Casimir inequalities for a spin-(1, ½) Heisenberg strip with two sites, one triangle and five squares per cell

Each cell n ∈ ℤ has spins aₙ and bₙ of lengths 1 and ½ (ħ = 1), and

H = Σₙ [2 (aₙ·aₙ₊₁ + aₙ·bₙ₊₁ + bₙ·aₙ₊₂ + aₙ·aₙ₊₂) − 3 bₙ·bₙ₊₂].

Bound the ground-state energy per cell, e, in exact rationals by adding angular momenta.

Bounds and percentage ranges are rounded outwards (lower ends down, upper ends up), but a fraction's decimal after ≈ is rounded to the nearest. The gap and percentages come from the printed bounds.

Averaged over n, let x = ⟨aₙ·aₙ₊₁⟩, y = ⟨aₙ·bₙ₊₁ + bₙ·aₙ₊₂⟩/2, z = ⟨aₙ·aₙ₊₂⟩ and u = ⟨bₙ·bₙ₊₂⟩, so that e = 2x + 4y + 2z − 3u. A block here is two groups of spins, with one coupling inside each and one between them. The pairs in a group of total length A add up to [A(A + 1) − Σs(s + 1)]/2, and groups of lengths A ≥ B have a scalar product in [−B(A + 1), AB]. A block's lowest level, averaged over its images under the lattice's symmetries, is a linear inequality on the means, and a linear program combines these.

Single bonds give x ≥ −2, y ≥ −1, z ≥ −2 and u ≤ 1/4, so e ≥ −4 − 4 − 4 − 3/4 = −51/4 = −12.75.

Blocks of three spins:
- With a₁ + a₃ of length 0, 1 or 2, a₂·(a₁ + a₃) + 2 a₁·a₃ is at least 0 − 4 = −4, −2 − 2 = −4 or −3 + 2 = −1, so x + z ≥ −2 (the last optimum had −4).
- b₂·(a₁ + a₄) ≥ −½×(2 + 1), so y ≥ −3/4 (was −1).
Then e = 2(x + z) + 4y − 3u ≥ −4 − 3 − 3/4 = −31/4 = −7.75. An optimal point is x = −1, y = −3/4, z = −1, u = 1/4.

Blocks of four spins:
- With a₂ + a₃ of length 0, 1 or 2, 2 (a₁ + a₄)·(a₂ + a₃) + 3 a₂·a₃ is at least 0 − 6 = −6, −6 − 3 = −9 or −12 + 3 = −9, so 7x + 4z ≥ −9 (was −11).
- a₃·(a₁ + b₁ + a₅) ≥ −1×(5/2 + 1), so y + 2z ≥ −7/2.
Then e = (2/7)(7x + 4z) + (25/7)y + (3/7)(y + 2z) − 3u ≥ −18/7 − 75/28 − 3/2 − 3/4 = −15/2 = −7.5. An optimal point is x = −1/2, y = −3/4, z = −11/8, u = 1/4.

Blocks of five spins:
- a₃·(a₁ + b₁ + b₄ + a₅) ≥ −1×(3 + 1), so y + z ≥ −2 (was −17/8).
Then e = (2/7)(7x + 4z) + (22/7)y + (6/7)(y + z) − 3u ≥ −18/7 − 33/14 − 12/7 − 3/4 = −207/28 ≈ −7.3929. An optimal point is x = −4/7, y = −3/4, z = −5/4, u = 1/4. Such blocks of six gain nothing in x, y, z and u alone.

Bring in the uncoupled p = ⟨aₙ·bₙ + bₙ·aₙ₊₁⟩/2, which must cancel in the end:
- With a₂ + b₂ + a₃ of length ½, 3/2 or 5/2, (a₁ + a₄)·(a₂ + b₂ + a₃) + a₂·b₂ + a₂·a₃ + b₂·a₃ is at least −3/2 − 2 = −7/2, −9/2 − 1/2 = −5 or −7 + 2 = −5, so 3x + 2y + 2z + 2p ≥ −5.
- With a₂ + b₃ of length ½ or 3/2, −3 b₁·(a₂ + b₃) + a₂·b₃ is at least −3/4 − 1 = −7/4 or −9/4 + 1/2 = −7/4, so y − 3u − 3p ≥ −7/4.
Then e = (2/3)(3x + 2y + 2z + 2p) + (14/9)y + (2/3)(y + z) + (4/9)(y − 3u − 3p) − (5/3)u ≥ −10/3 − 7/6 − 4/3 − 7/9 − 5/12 = −253/36 ≈ −7.0278. An optimal point is x = −7/18, y = −3/4, z = −5/4, u = 1/4, p = 1/12.

Bring in the uncoupled q = ⟨bₙ·bₙ₊₁⟩, r = ⟨aₙ·bₙ₊₂ + bₙ·aₙ₊₃⟩/2 and t = ⟨bₙ·bₙ₊₄⟩, which must cancel in the end:
- With b₁ + a₂ + b₂ + a₃ of length 0, 1, 2 or 3, 2 (a₁ + a₄)·(b₁ + a₂ + b₂ + a₃) + 3 (b₁·a₂ + b₁·b₂ + b₁·a₃ + a₂·b₂ + a₂·a₃ + b₂·a₃) is at least 0 − 33/4 = −33/4, −6 − 21/4 = −45/4, −12 + 3/4 = −45/4 or −16 + 39/4 = −25/4, so 7x + 7y + 4z + 11p + 3q + 2r ≥ −45/4.
- With b₁ + a₃ + a₄ + b₅ of length 0, 1, 2 or 3, −4 b₃·(b₁ + a₃ + a₄ + b₅) + b₁·a₃ + b₁·a₄ + b₁·b₅ + a₃·a₄ + a₃·b₅ + a₄·b₅ is at least 0 − 11/4 = −11/4, −2 − 7/4 = −15/4, −4 + 1/4 = −15/4 or −6 + 13/4 = −11/4, so x + 2y − 8u − 8p + 2r + t ≥ −15/4.
- With b₁ + a₃ + a₄ + b₅ of length 0, 1, 2 or 3, −2 b₃·(b₁ + a₃ + a₄ + b₅) + b₁·a₃ + b₁·a₄ + b₁·b₅ + a₃·a₄ + a₃·b₅ + a₄·b₅ is at least 0 − 11/4 = −11/4, −1 − 7/4 = −11/4, −2 + 1/4 = −7/4 or −3 + 13/4 = 1/4, so x + 2y − 4u − 4p + 2r + t ≥ −11/4.
- With a₁ + b₁ + b₂ + a₃ of length 0, 1, 2 or 3, −2 b₃·(a₁ + b₁ + b₂ + a₃) + a₁·b₁ + a₁·b₂ + a₁·a₃ + b₁·b₂ + b₁·a₃ + b₂·a₃ is at least 0 − 11/4 = −11/4, −1 − 7/4 = −11/4, −2 + 1/4 = −7/4 or −3 + 13/4 = 1/4, so 2y + z − 2u − q − 2r ≥ −11/4.
- b₁·b₅ ≤ ½×½, so t ≤ 1/4.
Then e = (7/33)(3x + 2y + 2z + 2p) + (5/33)(7x + 7y + 4z + 11p + 3q + 2r) + (29/132)(x + 2y − 8u − 8p + 2r + t) + (1/12)(x + 2y − 4u − 4p + 2r + t) + (16/33)y + (17/33)(y + z) + (5/11)(2y + z − 2u − q − 2r) − (10/33)t ≥ −35/33 − 75/44 − 145/176 − 11/48 − 4/11 − 34/33 − 5/4 − 5/66 = −863/132 ≈ −6.5379. An optimal point is x = −16/33, y = −3/4, z = −5/4, u = 1/44, p = 5/22, q = −1/33, r = −1/132, t = 1/4.

All two-group blocks of up to six among nine consecutive spins (ordered a₁, b₁, a₂, …), with 12 unknowns, give e ≥ −6.0849 from 12 inequalities, a separate certificate that is not printed. The uncoupled p, q, r and t were picked with hindsight, by trying subsets of the means in this program's certificate.

From above, take products of blocks in which two groups at full length are coupled to their least total spin. The projection theorem gives the moments, and a bond between blocks has their product. Periods of 1, 2, 3 and 4 cells were searched.
- Single spins, repeated every three cells: point a₁, a₃, b₃ up and b₁, a₂, b₂ down. Then x = (−2×1 + 1)/3 = −1/3, y = −1/2, z = (1 − 2×1)/3 = −1/3 and u = (−2×1/4 + 1/4)/3 = −1/12, so e ≤ −37/12 ≈ −3.0833.
- Pairs, repeated every three cells: couple a₃ with b₁ to total spin ½, pointing down, so that ⟨b₁·a₃⟩ = −1, ⟨aᶻ₃⟩ = −2/3 and ⟨bᶻ₁⟩ = 1/6; likewise a₂ with b₃, pointing down; point a₁ up and b₂ down. Then x = (−2×2/3 + 4/9)/3 = −8/27, y = (−2×1/2 − 2×1 − 2×1/9)/6 = −29/54, z = (−2×2/3 + 4/9)/3 = −8/27 and u = (1/36 − 2×1/12)/3 = −5/108, so e ≤ −115/36 ≈ −3.1944.
- Up to four spins, repeated every four cells: couple a₁ + a₄ (spin 2) with b₂ + a₃ (spin 3/2) to total spin ½, pointing up, so that, for example, ⟨a₁·b₂⟩ = −3/4, ⟨a₁·a₃⟩ = −3/2, ⟨aᶻ₁⟩ = 1/2, ⟨bᶻ₂⟩ = −1/6 and ⟨aᶻ₃⟩ = −1/3; point b₁, b₃, b₄ up and a₂ down. Then x = (−1/2 + 1/3 − 3/2 + 1/4)/4 = −17/48, y = (−2×3/4 − 2×1/2 − 2×1/6 + 2×1/4)/8 = −7/24, z = (−3/2 − 2×1/2 − 1/6)/4 = −2/3 and u = (2×1/4 − 2×1/12)/4 = 1/12, so e ≤ −83/24 ≈ −3.4583.

Numerically, locally translation-invariant density matrices on 9 spins certify e ≥ −5.313 (1 s for the best cluster tried), and a matrix-product state of bond dimension 32 certifies e ≤ −4.892 (1 s). The gap between the rational bounds −6.0849 (from all two-group blocks) and −83/24 is 2.63, about 54% of |e| ≈ 4.892. By the numerical bounds, the rational lower bound's own error is 29 to 46% of that gap.

The matrix-product state has x = −0.557, y = −0.641, z = −0.631, u = −0.016, p = 0.202, q = −0.112, r = 0.178 and t = −0.077 (uncertified). Its excess over −863/132, which includes its own error, is the sum of each inequality's slack times its multiplier:

inequality | slack | multiplier | product
3x + 2y + 2z + 2p ≥ −5 | 1.189 | 7/33 | 0.252
7x + 7y + 4z + 11p + 3q + 2r ≥ −45/4 | 2.582 | 5/33 | 0.391
x + 2y − 8u − 8p + 2r + t ≥ −15/4 | 0.702 | 29/132 | 0.154
x + 2y − 4u − 4p + 2r + t ≥ −11/4 | 0.446 | 1/12 | 0.037
y ≥ −3/4 | 0.109 | 16/33 | 0.053
y + z ≥ −2 | 0.728 | 17/33 | 0.375
2y + z − 2u − q − 2r ≥ −11/4 | 0.625 | 5/11 | 0.284
t ≤ 1/4 | 0.327 | 10/33 | 0.099

These products, from the rounded means, add up to 1.645.